Five neutrons in the 1g9/2 shell with a schematic force: bounds on the ground state

Five neutrons occupy one j = 9/2 orbit, a finite basis of 10 states. In MeV,
H = −3 n₀ − n₂ + 2 n₄ − 3 n₆ − n₈,
where n_J counts the pairs of angular momentum J = 0, 2, …, 8. Bound E, the lowest of the 20 levels with any total spin I.

After allowing for any numerical error, bounds are rounded outwards (lower ones down, upper ones up), and the certificate's collected terms down. Gaps and percentages come from the printed numbers.

⟨H⟩ depends only on the mean n_J ≥ 0, so minimizing it under any conditions that every state obeys bounds E from below. There are 5·4/2 = 10 pairs, so E ≥ 10·(−3) = −30. That minimum has n₀ = 10.

The square of the rank-k multipole operator (k = 1, …, 9) can't be negative. Recoupled into pairs, it is G_k = 5 + 2 Σ R_k(J) n_J ≥ 0, with R_k(J) = −10{9/2 9/2 J; 9/2 9/2 k} (a 6j symbol). With v particles unpaired (the seniority), the quasi-spin Casimir gives n₀ = (5 − v)(7 − v)/20. The levels divide into 1 with v = 1, 9 with v = 3 and 10 with v = 5, so n₀ ≤ 6/5.

Of these 10 inequalities the minimum violates six. Each step imposes the violated one that raises the bound most. Only the closest runners-up are named, and bounds come from the unrounded minima.
1. G₇ = 5 − (43758 n₀ − 21216 n₂ + 11288 n₄ + 12597 n₆ + 927 n₈)/21879 is −15 there. Imposing G₇ ≥ 0 gives E ≥ −29.02, at n₂ = 25/51 and n₆ = 485/51. In its place, G₁ (which was −15) would give no gain, G₃ (which was −15) would give no gain and G₅ (which was −15) would give no gain.
2. G₆ = 5 + (858 n₀ − 416 n₂ + 328 n₄ − 365 n₆ − 75 n₈)/429 is −3.57 there. Imposing G₆ ≥ 0 gives E ≥ −26.63, at n₀ ≈ 1.30, n₂ ≈ 1.69 and n₆ ≈ 7.01. In its place, G₂ (which was −3.6) would give −27.72.
3. G₁ = 5 − (198 n₀ + 174 n₂ + 118 n₄ + 30 n₆ − 90 n₈)/99 is −2.7 there. Imposing G₁ ≥ 0 gives E ≥ −25.74, at n₀ ≈ 1.02, n₂ ≈ 1.06, n₆ ≈ 6.85 and n₈ ≈ 1.07. In its place, n₀ ≤ 6/5 would give −26.31.
Now all 10 hold. For a certificate, subtract the conditions with rounded multipliers, collect terms, and give all 10 pairs the lowest coefficient:
H ≥ H − 1.684 G₇ − 1.038 G₆ − 0.3299 G₁
≥ −15.2595 − 1.0482 n₀ − 1.0466 n₂ + 2.4684 n₄ − 1.0474 n₆ − 1.0471 n₈
≥ −15.2595 − 10·1.0482 ≥ −25.75. The unrounded certificate, which isn't printed, proves the stronger −25.74.
Leaving out one group at a time, the linear program falls to −29.02 without the even-rank G_k and to −28.70 without the odd-rank G_k, and can spare seniority.

Trial states in this sector bound E from above. The one of seniority 1, with n_J ≈ 1.20, 1.00, 1.80, 2.60, 3.40, gives E ≤ −12.19. The best vector in 20 determinants (9 ms), with n_J ≈ 0.76, 1.16, 1.06, 4.58, 2.44, gives E ≤ −17.48. The best vector's excess of 8.27 MeV over −25.75 comes from the certificate's terms (multiplier times value in the unrounded state), led by 3.5166·1.06 for n₄ (45%), 1.684·1.33 for G₇ (27%), 1.038·1.88 for G₆ (24%) and 0.3299·1.00 for G₁ (4%).

For O of the form a†a†a† (T1) or a†a†a (T2), the three-body terms of O†O + OO† ≥ 0 cancel, which leaves 22 matrix conditions on the n_J, of size ≤ 5. Step 3 violates 15, above all T2 at rank 5/2. That one implies 145 n₀ + 38 n₂ + 233 n₄ − 65 n₆ − 18 n₈ ≥ 0, where step 3 has −276, and this cut alone gives −20.95. With all 22, a minimum (uncertified) has n_J ≈ 0.64, 1.08, 1.06, 5.23, 1.99.
conditions | E ≥ | gap | time
sum rules | −30.00 | 172% | <1 ms
linear program | −25.74 | 114% | <1 ms
+ T1 | −18.87 | 19% | 20 ms
+ T2 | −18.55 | 15% | 40 ms
Gaps to the upper bound are shares of the 7.26 MeV of binding below −10.22, the mean energy of all states. So −18.55 ≤ E ≤ −17.48 MeV, with the lower bound from the T2 row, whose own certificate isn't printed.

For neighbouring particle numbers, the two lower bounds and the upper one are:
neutrons | levels | linear program | + T1, T2 | E ≤
3 | 10 | −9.00 | −8.85 | −7.71
4 | 18 | −17.76 | −15.47 | −15.42
5 | 20 | −25.74 | −18.55 | −17.48
6 | 18 | −26.96 | −24.67 | −24.62
7 | 10 | −27.40 | −27.25 | −26.11
The second difference E(4) + E(6) − 2E(5) is therefore between −5.18 and −2.94 MeV. So E(5) lies above the mean of its neighbours.